10 bosons with linear and harmonic forces in 2D

In the 2D continuum (ħ = 1), 10 bosons have H = Σ pᵢ²/2 + Σ (rᵢⱼ + rᵢⱼ²/10), with 45 pairs. Bound the lowest energy E at zero total momentum.

Final and intermediate bounds are rounded outwards (lower ones down, upper ones up), with their coefficients rounded in the safe direction. Gaps come from the printed numbers.

1. Hall and Post's identity. At zero total momentum Σ pᵢ² = Σ (pᵢ − pⱼ)²/10, so H is 1/5 of a sum over pairs of h = −∇² + 5r + r²/2.

2. A Coulomb envelope. Positive powers of r are convex in 1/r, so they lie above their tangents, and −∇² − g/r ≥ −g²/(2ℓ + 1)² at angular momentum ℓ.
Touching at r = 0.45, h ≥ −∇² + 4.80375 − 1.103625/r ≥ 4.80375 − 1.103625²/1 ≥ 3.585.
So E ≥ 9·3.585 ≥ 32.26.

3. Local energies. If φu > 0 and Q = r(h − ε)(φu)/φ ≥ 0, then h ≥ ε at that angular momentum, by Barta's inequality. The polynomial u is the series solution of Q = 0, cut off and rounded down.
ε = 5.0, φ = exp(−1.7r − 0.28r²): Q = −ru″ − (1 − 3.4r − 1.12r²)u′ + (1.7 − 6.77r + 3.096r² + 0.1864r³)u.
Then u = 1 + 1.7r gives Q ≥ 1.9r − 6.51r² + 5.44r³ + 0.316r⁴ ≥ r(r − 0.571)²(5.800 + 0.316r), term by term.
ε = 5.23, φ = exp(−2.3r − 0.28r²): Q = −ru″ − (1 − 4.6r − 1.12r²)u′ + (2.3 − 9.4r + 2.424r² + 0.1864r³)u.
Then u = 1 + 2.3r + 1.61r² gives Q ≥ 0.03r + 1.895r² − 5.766r³ + 4.331r⁴ + 0.3001r⁵ ≥ r²(r − 0.63)²(4.70 + 0.3001r), term by term.
ε = 5.32, φ = exp(−2.8r − 0.28r²): Q = −ru″ − (1 − 5.6r − 1.12r²)u′ + (2.8 − 12.04r + 1.864r² + 0.1864r³)u.
Then u = 1 + 2.8r + 2.87r² + 1.27r³ gives Q ≥ 0.038r² + 2.171r³ − 5.152r⁴ + 2.902r⁵ + 0.2367r⁶ ≥ r³(r − 0.81)²(3.28 + 0.2367r), term by term.
ε = 5.339, φ = exp(−3.1r − 0.28r²): Q = −ru″ − (1 − 6.2r − 1.12r²)u′ + (3.1 − 13.829r + 1.528r² + 0.1864r³)u.
Then u = 1 + 3.1r + 3.75r² + 2.25r³ + 0.643r⁴ gives Q ≥ 0.001r + 0.0051r² + 0.00145r³ + 0.6922r⁴ − 1.875r⁵ + 1.401r⁶ + 0.1198r⁷ ≥ 0, as 1.875² ≤ 4·0.6922·1.401.
The first polynomial gives E ≥ 9·5.0 = 45, and the last E ≥ 9·5.339 ≥ 48.05.

4. A trial state. With all 10 in exp(−r²/2), the relative motion has the oscillator energy 9, half of it kinetic, and Σ⟨rᵢⱼ⟩ = 45·√(π/2) ≤ 56.400 and Σ⟨rᵢⱼ²⟩ = 45·2 = 90.

5. The upper bound. Stretching that state by t gives ⟨H⟩ ≤ 9/(2t²) + 56.4t + 9t². At t = 0.52, E ≤ 48.41.

Result: 48.05 ≤ E ≤ 48.41. Relative to the trial state's kinetic energy, (9/2)/0.52² ≈ 16.6, the gaps are 97.3% (Coulomb envelope), 20.5% (first polynomial) and 2.2% (last polynomial). The pair's numerical solution, which guided each ε, would give 48.26 (uncertified).

Second case. 10 bosons have H = Σ pᵢ²/2 + Σ (rᵢⱼ + rᵢⱼ²), with 45 pairs.

1. Hall and Post's identity. At zero total momentum Σ pᵢ² = Σ (pᵢ − pⱼ)²/10, so H is 1/5 of a sum over pairs of h = −∇² + 5r + 5r².

2. A Coulomb envelope.
Touching at r = 0.38, h ≥ −∇² + 5.966 − 1.27072/r ≥ 5.966 − 1.27072²/1 ≥ 4.351.
So E ≥ 9·4.351 ≥ 39.15.

3. Local energies.
ε = 6.93, φ = exp(−1.4r − 0.89r²): Q = −ru″ − (1 − 2.8r − 3.56r²)u′ + (1.4 − 5.33r + 0.016r² + 1.8316r³)u.
Then u = 1 + 1.4r gives Q ≥ 0.55r − 2.47r² + 1.85r³ + 2.56r⁴ ≥ r(r − 0.38)²(3.79 + 2.56r), term by term.
ε = 7.10, φ = exp(−2.1r − 0.89r²): Q = −ru″ − (1 − 4.2r − 3.56r²)u′ + (2.1 − 7.95r − 2.476r² + 1.8316r³)u.
Then u = 1 + 2.1r + 1.32r² gives Q ≥ 2.165r² − 4.464r³ + 0.5780r⁴ + 2.417r⁵ ≥ r²(r − 0.71)²(4.01 + 2.417r), term by term.
ε = 7.190, φ = exp(−2.5r − 0.89r²): Q = −ru″ − (1 − 5r − 3.56r²)u′ + (2.5 − 9.88r − 3.9r² + 1.8316r³)u.
Then u = 1 + 2.5r + 2.217r² + 0.8902r³ gives Q ≥ 0.002r + 0.0007r² + 1.5411r³ − 3.3552r⁴ + 0.58887r⁵ + 1.6304r⁶ ≥ r³(r − 0.72)²(2.93 + 1.6304r), term by term.
The first polynomial gives E ≥ 9·6.93 = 62.37, and the last E ≥ 9·7.190 = 64.71.

4. A trial state. As in the last case.

5. The upper bound. Stretching that state by t gives ⟨H⟩ ≤ 9/(2t²) + 56.4t + 90t². At t = 0.41, E ≤ 65.03.

Result: 64.71 ≤ E ≤ 65.03. Relative to the trial state's kinetic energy, (9/2)/0.41² ≈ 26.8, the gaps are 96.6% (Coulomb envelope), 9.9% (first polynomial) and 1.2% (last polynomial). The pair's numerical solution would give 64.97 (uncertified).